Diffusion coefficient of an exclusion process whose hops depend on four neighbours

Each site of an infinite chain is empty (0) or holds a particle (1). Strings of adjacent sites change at these rates:
001000 ⇌ 000100: 1 both ways
001001 ⇌ 000101: 1 both ways
001010 ⇌ 000110: 1 both ways
001011 ⇌ 000111: 5 both ways
011000 ⇌ 010100: 1 both ways
011001 ⇌ 010101: 1 both ways
011010 ⇌ 010110: 1 both ways
011011 ⇌ 010111: 2 both ways
101000 ⇌ 100100: 1 both ways
101001 ⇌ 100101: 1 both ways
101010 ⇌ 100110: 1 both ways
101011 ⇌ 100111: 2 both ways
111000 ⇌ 110100: 5 both ways
111001 ⇌ 110101: 2 both ways
111010 ⇌ 110110: 2 both ways
111011 ⇌ 110111: 1 both ways
In equilibrium the sites are independent, and 0, 1 have probabilities 1/4, 3/4. Particles are conserved, so there is no gap: if nothing else is conserved, hydrodynamics predicts that a wave of small wave number k relaxes at the rate Dk². Bound the Green–Kubo coefficient D.

Bounds are rounded outwards (lower ones down, upper ones up). Percentages come from the printed bounds, and the one after “at least” is rounded down.

The density is 3/4, and the particle number's variance per site is χ = 3/16. By the Varadhan–Spohn formula, Dχ is the infimum of ΣPc(d + δG)². The sum is over the forward moves, of probability P, rate c and particle displacement d, and δG is the change in any weighted count G of local patterns. G = 0 gives Dχ ≤ (3/4096) + (9/4096) + (9/4096) + (27/4096)(5) + (9/4096) + (27/4096) + (27/4096) + (81/4096)(2) + (9/4096) + (27/4096) + (27/4096) + (81/4096)(2) + (27/4096)(5) + (81/4096)(2) + (81/4096)(2) + (243/4096) = 327/1024, so D ≤ 109/64.

Upper bounds. Let N count a pattern, with * for any site. Scaling one count optimally removes b²/A, where b = ΣPc·d·δG and A = ΣPc·δG². For G = N(1*111) − N(111*1), the flux Pc, in units of 1/524288, splits by (d, δG) as (1, −1): 49410, (1, 0): 102219, (1, 1): 14580, (1, 2): 1215. The distinct gains from a pattern of up to 5 sites that contains no 0, alone or less its mirror image:
G | b | A | D ≤
N(1*11) | −27/1024 | 0.1170 | 1.672
N(1**11) | −243/16384 | 0.2482 | 1.699
N(1*111) | −0.03090 | 0.1477 | 1.669
N(1*11) − N(11*1) | −27/512 | 567/4096 | 1.596
N(1**11) − N(11**1) | −243/8192 | 0.09414 | 1.654
N(1*111) − N(111*1) | −0.061798 | 0.13132 | 1.549
Together, N(1*111) − N(111*1), N(1*11) − N(11*1) and N(1**11) − N(11**1) have A = [[0.13132,405/4096,0.061644], [405/4096,567/4096,−27/32768], [0.061644,−27/32768,0.094139]] and b = (−0.061798, −27/512, −243/8192). The weights −A⁻¹b = (0.221, 0.224, 0.173) remove b·A⁻¹b, and give D ≤ 1.540.

Lower bounds. Take other reversible rates a, of either sign, on the same moves, such that forward minus backward rates in a window equal h(window less its last site) − h(window less its first). Then ΣPa·δG = 0 for every G, and Cauchy–Schwarz gives Dχ ≥ (ΣPad)²/Σ(Pa²/c).
With each rule padded to 6 sites, take a = 8 for 001000→000100, 8 for 001001→000101, 9 for 001010→000110, 8 for 001011→000111, 9 for 011000→010100, 9 for 011001→010101, 9 for 011010→010110, 8 for 011011→010111, 8 for 101000→100100, 8 for 101001→100101, 9 for 101010→100110, 8 for 101011→100111, 8 for 111000→110100, 8 for 111001→110101, 8 for 111010→110110, 7 for 111011→110111. Then h = 8[**1**] + [**11*] − [**111] − [*1*1*] + [*1*11] + [*11**] − [*111*] + [11*1*] − [111**], where brackets test a pattern. So Dχ ≥ (375/256)²/(8.315), and D ≥ 1.376.

Optimizing over all patterns, or all such rates, within a window:
sites | independent choices of a | D ≥ | D ≤ | seconds
2 | – | – | 1.704 | <0.01
3 | – | – | 1.704 | <0.01
4 | – | – | 1.596 | <0.01
5 | – | – | 1.540 | 0.01
6 | 4 | 1.377 | 1.494 | 0.06
7 | – | – | 1.489 | 0.2
8 | 10 | 1.413 | 1.487 | 1
10 | 32 | 1.444 | – | 2

So 1.444 ≤ D ≤ 1.487, a width of 2.9% of the upper bound. The uncorrelated estimate G = 0 is too high by at least 14%. With the same rates at other densities (a on 8 sites, G on 7):
density | bound from G = 0 | D ≥ | D ≤
1/4 | 1.329 | 1.162 | 1.183
1/2 | 1.750 | 1.367 | 1.444
9/10 | 1.357 | 1.272 | 1.299
27/28 | 1.138 | 1.123 | 1.129